Rydberg blockade on a 19-site patch of the honeycomb lattice, at detuning Δ = 3

19 atoms sit on a triangular grid of spacing 1 (dots are empty):
   .   .   .   1   2   .   .
 .   .   .   3   .   .   .
   .   .   .   4   .   .   .
 .   .   5   6   .   7   .
   .   .   .   8   9   .   .
10   .  11  12   .  13  14
  15  16   .  17   .   .  18
 .   .   .   .   .   .  19
A radius of 1.9 blockades 42 pairs. No such pair may be doubly excited. In units of half the Rabi frequency, H = −Σ σˣᵢ − Δk on the allowed configurations, where k counts excited atoms and Δ = 3. Bound the lowest energy E₀.

Bounds, including those on Hψ/ψ, ⟨k⟩ and the cliques' levels, are rounded outwards (lower ones down, upper ones up). Widths come from the printed bounds.

Keeping the blockade only inside the cliques {1,2,3}, {4,5,6}, {7,9,13}, {8,11,12,17}, {10,15,16}, {14,18,19} enlarges the space, which can only lower the energy. Each clique is then a superatom whose drive grows as √size, with lowest level −(3 + √(9 + 4×4))/2 = −4 and −(3 + √(9 + 4×3))/2 > −3.792, so E₀ ≥ −4 − 5×3.792 = −22.96.

Off-diagonal elements are ≤ 0, so E₀ ≥ min Hψ/ψ for any ψ > 0 (Barta). The N(k) configurations with k excitations leave at most F(k) atoms free to be excited. Take ψ = 1.16ᵏ. Then Hψ/ψ (last column) is lowest for an excited set that leaves the most free:
k | N | such a set | its free atoms | F | −k/1.16 − 3k − 1.16F ≥
0 | 1 | {} | {1…19} | 19 | −22.04
1 | 19 | {2} | {4…19} | 16 | −22.43
2 | 129 | {2,10} | {4…9,11,12,13,14,17,18,19} | 13 | −22.81
3 | 401 | {2,10,19} | {4…9,11,12,13,17} | 10 | −23.19
4 | 594 | {1,5,7,17} | {10,14,15,16,18,19} | 6 | −22.41
5 | 402 | {1,5,7,10,12} | {14,18,19} | 3 | −22.8
6 | 106 | {1,5,7,10,12,14} | {} | 0 | −23.18
So this ψ gives E₀ ≥ −23.19. From above, ψ = 2ᵏ weights the rows by N×4ᵏ ≈ 1, 76, 2064, 25,664, 152,064, 411,648, 434,176. The unrounded weights give ⟨k⟩ ≥ 5.218, so E₀ ≤ −(3 + 2/2)⟨k⟩ ≤ −20.87.

Now let ψ be any function of k. Barta gives E₀ ≥ −22.84 if every ratio r(k) = ψ(k+1)/ψ(k) has F(k)r(k) ≤ 22.84 − 3k − k/r(k−1). Rounding each down:
  r(0) = 22.84/19 → 1.202
  r(1) = (22.84 − 3 − 1/1.202)/16 → 1.188
  r(2) = (22.84 − 6 − 2/1.188)/13 → 1.165
  r(3) = (22.84 − 9 − 3/1.165)/10 → 1.126
  r(4) = (22.84 − 12 − 4/1.126)/6 → 1.214
  r(5) = (22.84 − 15 − 5/1.214)/3 → 1.24
and finally 22.84 − 18 − 6/1.24 ≈ 0.0013 ≥ 0. This is a tridiagonal eigenproblem with squared off-diagonals (k+1)F(k) = 19, 32, 39, 40, 30, 18. Rayleigh's upper bound replaces F(k) by its mean (k+1)N(k+1)/N(k), giving 19, 2²×129/19 ≈ 27.2, 3²×401/129 ≈ 28.0, 4²×594/401 ≈ 23.7, 5²×402/594 ≈ 16.9, 6²×106/402 ≈ 9.49.

Or each excited atom brings its own factor:
atoms | neighbours | factor | true occupation ≈
2, 10, 19 | 2: {1,3} | 1.26 | 0.33
1, 15, 18 | 1: {2,3,4} | 1.26 | 0.31
3, 14, 16 | 3: {1,2,4,6} | 1.26 | 0.19
5, 7, 17 | 5: {4,6,8,11} | 1.25 | 0.75
4, 11, 13 | 4: {1,3,5,6,7,8} | 1.25 | 0.01
6, 9, 12 | 6: {3,4,5,8,9,12} | 1.25 | 0.12
8 | 8: {4,5,6,7,9,11,12,13,17} | 0.12 | <0.0001
Of the 1652 configurations, none is worse than the first of these three:
  {3,5,7,14,16,17} excited, none free: −18 − 3/1.26 − 3/1.25 ≥ −22.781
  {3,5,7,10,12,14} excited, none free: −18 − 3/1.26 − 3/1.25 ≥ −22.781
  {3,5,7,10,14,17} excited, none free: −18 − 3/1.26 − 3/1.25 ≥ −22.781
So E₀ ≥ −22.781, against −23.19 with one factor.

Barta's and Rayleigh's bounds, each optimized separately, with parameters counted after symmetry and widths relative to the 3.6101 that driving provably gains below −18:
  ψ(k), from the two tridiagonal eigenvalues (6 parameters): [−22.8378, −20.8939], 54%
  a factor per excited atom (7 parameters): [−22.7685, −21.5656], 33%
  × a function of k (12 parameters): [−22.5315, −21.5660], 27%
  × a factor per free atom (18 parameters, 0.2 s): [−21.7894, −21.6057], 5.1%
  × pair factors at distance 2 in the blockade graph (33 parameters, 0.3 s): [−21.7132, −21.6073], 2.9%
  eigenvector (all 1652 configurations): [−21.6102, −21.6101]

Eigenvectors also give E₀ ≥ −20.3382 at Δ = 2.75 and −22.9051 at 3.25. By concavity in Δ, the ground state's ⟨k⟩ lies between 4(21.6101 − 20.3382) = 5.0876 and 4(22.9051 − 21.6101) = 5.18. So a measurement finds one of the 106 maximum independent sets with probability ≥ ⟨k⟩ − 5 ≥ 0.0876 (numerically 0.39).